Onsager's lower bound for Ag¹²⁺

Ag¹²⁺ (bromine-like silver) has 35 electrons and a fixed nucleus, with H = Σᵢ(−½∇ᵢ² − 47/rᵢ) + W (continuum, nonrelativistic, atomic units), where W sums 1/rᵢⱼ over 595 pairs. Bound its lowest energy E by replacing W with a one-electron potential.

Bounds are rounded outwards (lower ones down, upper ones up). Gaps and percentages come from the printed numbers.

The Hartree–Fock determinant [Ar] 3d¹⁰ 4s² 4p⁵ ²P° gives E ≤ −5151. Its repulsion, 1624, is a spherical Hartree energy of 1759 less X = 135 for exchange and self-interaction. Dropping W leaves hydrogenic shells with 2, 8, 18 and 7 electrons, so E ≥ −47²(2/2 + 8/8 + 18/18 + 7/32) ≥ −7111.

Smear each electron into a unit cloud ∝ exp(−|x − xᵢ|²/s²). By Newton's theorem two clouds repel by at most 1/rᵢⱼ, and the 35 clouds minus any screening charge σ have positive Coulomb energy, a square that we drop. If σ is a sum of Gaussians with charges q and radii a,

W ≥ Σᵢu(rᵢ) − D,  u(r) = Σq erf(r/√(a² + s²))/r − 1/(√(2π)s),  D = ΣΣqq′/√(π(a² + a′²)).

The electrons are now independent, so E is at least the sum of the 35 lowest levels of −½∇² − 47/r + u, less D. One Gaussian, with q = 29.6, a = 0.23 and s = 0.079, makes u = 29.6 erf(r/√0.059141)/r − 1/(0.079√(2π)) and D = 29.6²/(0.23√(2π)) ≤ 1519.73. Sturm counts bound the levels from below, per electron: 1s² −973.25, 2s² −157.07, 2p⁶ −153.57, 3s² −40.07, 3p⁶ −36.63, 3d¹⁰ −28.60, 4s² −20.62, 4p⁵ −19.41, so E ≥ −3906.27 − 1519.73 ≥ −5426.

Mean radii run from 0.032 to 0.89, so let each electron take, at each r, the allowed s that makes u largest. Each row refits the parameters (the first four rows start from the later ones), and its gap is measured from −5151.

Gaussians in σ | total charge | allowed widths | E ≥ | gap | gap/X | seconds
1 | 29.6 | 0.079 | −5426 | 275 | 2.04 | 0.7
4 | 34.96 | 0.068 | −5375 | 224 | 1.66 | 0.5
4 | 35.1 | 0.042, 0.12 | −5312 | 161 | 1.19 | 0.7
4 | 35 | 0.037, 0.086, 0.2 | −5297 | 146 | 1.08 | 0.8
1 | 28.7 | all | −5370 | 219 | 1.62 | 0.4
2 | 32.9 | all | −5287 | 136 | 1.01 | 0.4
3 | 34.4 | all | −5280 | 129 | 0.956 | 1
4 | 34.9 | all | −5278 | 127 | 0.941 | 2

Of the first row's gap, more Gaussians alone remove 19%, free widths alone 20%, and both 54%.

With the single width 0.068, (q, a) = (0.86, 0.072), (6.4, 0.1), (17.6, 0.27), (10.1, 0.69) gives D ≤ 1626.59 and, per electron, the lower bounds 1s² −955.67, 2s² −150.79, 2p⁶ −144.87, 3s² −38.00, 3p⁶ −34.61, 3d¹⁰ −27.10, 4s² −16.73, 4p⁵ −15.54, so E ≥ −3747.96 − 1626.59 ≥ −5375.

The last row's (q, a) = (1.8, 0.032), (6.1, 0.095), (16.8, 0.27), (10.2, 0.7) gives D ≤ 1712.75 (the unrounded sum of self-energies near 40.4, 156, 417, 59.3 and cross terms near 124, 126, 29.6, 404, 99.4, 258). At a few radii, with one term for each Gaussian and the smeared electron's self-energy last, adding the terms as rounded:

r | best s | u(r) | screened charge 47 − ru
0.02 | 0.023 | 47 + 69 + 70 + 16 − 17 = 185 | 43.3
0.05 | 0.031 | 32.0 + 63.5 + 69.0 + 16.4 − 12.9 = 168.0 | 38.6
0.1 | 0.048 | 17.7 + 49.8 + 66.2 + 16.3 − 8.3 = 141.7 | 32.8
0.2 | 0.079 | 9.0 + 29.8 + 57.6 + 15.9 − 5.0 = 107.3 | 25.5
0.5 | 0.18 | 3.60 + 12.19 + 32.61 + 13.71 − 2.22 = 59.89 | 17.1
1 | 0.39 | 1.80 + 6.10 + 16.75 + 9.41 − 1.02 = 33.04 | 14.0
2 | 0.87 | 0.90 + 3.05 + 8.38 + 5.04 − 0.46 = 16.91 | 13.2

Its lowest levels, beside those of the bare nucleus:

subshell | electrons | −47²/2n² | level ≥ | running sum
1s | 2 | −1105 | −926.03 | −1852.06
2s | 2 | −276 | −145.04 | −2142.14
2p | 6 | −276 | −136.71 | −2962.40
3s | 2 | −123 | −35.67 | −3033.74
3p | 6 | −123 | −32.16 | −3226.70
3d | 10 | −123 | −25.48 | −3481.50
4s | 2 | −69.0 | −12.80 | −3507.10
4p | 5 | −69.0 | −11.52 | −3564.70

So E ≥ −3564.70 − 1712.75 ≥ −5278, and the gap of 127 is 2.5% of the upper bound's size and 7.8% of the repulsion. Deleting each Gaussian in turn, without refitting, costs 40, 198, 494 and 63.

Evaluating each step in the determinant splits the gap (uncertified):

source | first row | last row
smearing | 130.7 | 55.3
square: clouds about their spherical mean | 91.5 | 69.3
square: that mean minus σ | 43.3 | 0.4
the rest: orbital relaxation, mesh and rounding | 9.5 | 2.0

The hole energy, u minus the potential of σ, stands in for exchange. Per electron:

orbital | ⟨r⟩ | s there | exchange | hole energy | ratio
1s | 0.032 | 0.026 | −16.2 | −24.6 | 1.5
2s | 0.14 | 0.060 | −6.26 | −11.0 | 1.8
2p | 0.12 | 0.054 | −6.15 | −12.2 | 2.0
3s | 0.38 | 0.13 | −2.91 | −5.18 | 1.8
3p | 0.37 | 0.13 | −2.75 | −5.36 | 1.9
3d | 0.34 | 0.12 | −2.47 | −5.48 | 2.2
4s | 0.86 | 0.33 | −1.04 | −2.19 | 2.1
4p | 0.89 | 0.34 | −0.900 | −2.13 | 2.4

Summed over the determinant's electrons, hole energies overshoot exchange by 17, 46, 50 and 8.5 in shells n = 1, 2, 3 and 4. The gap is 12 times the 4p orbital's binding energy, 10.9, far too coarse for ionization energies.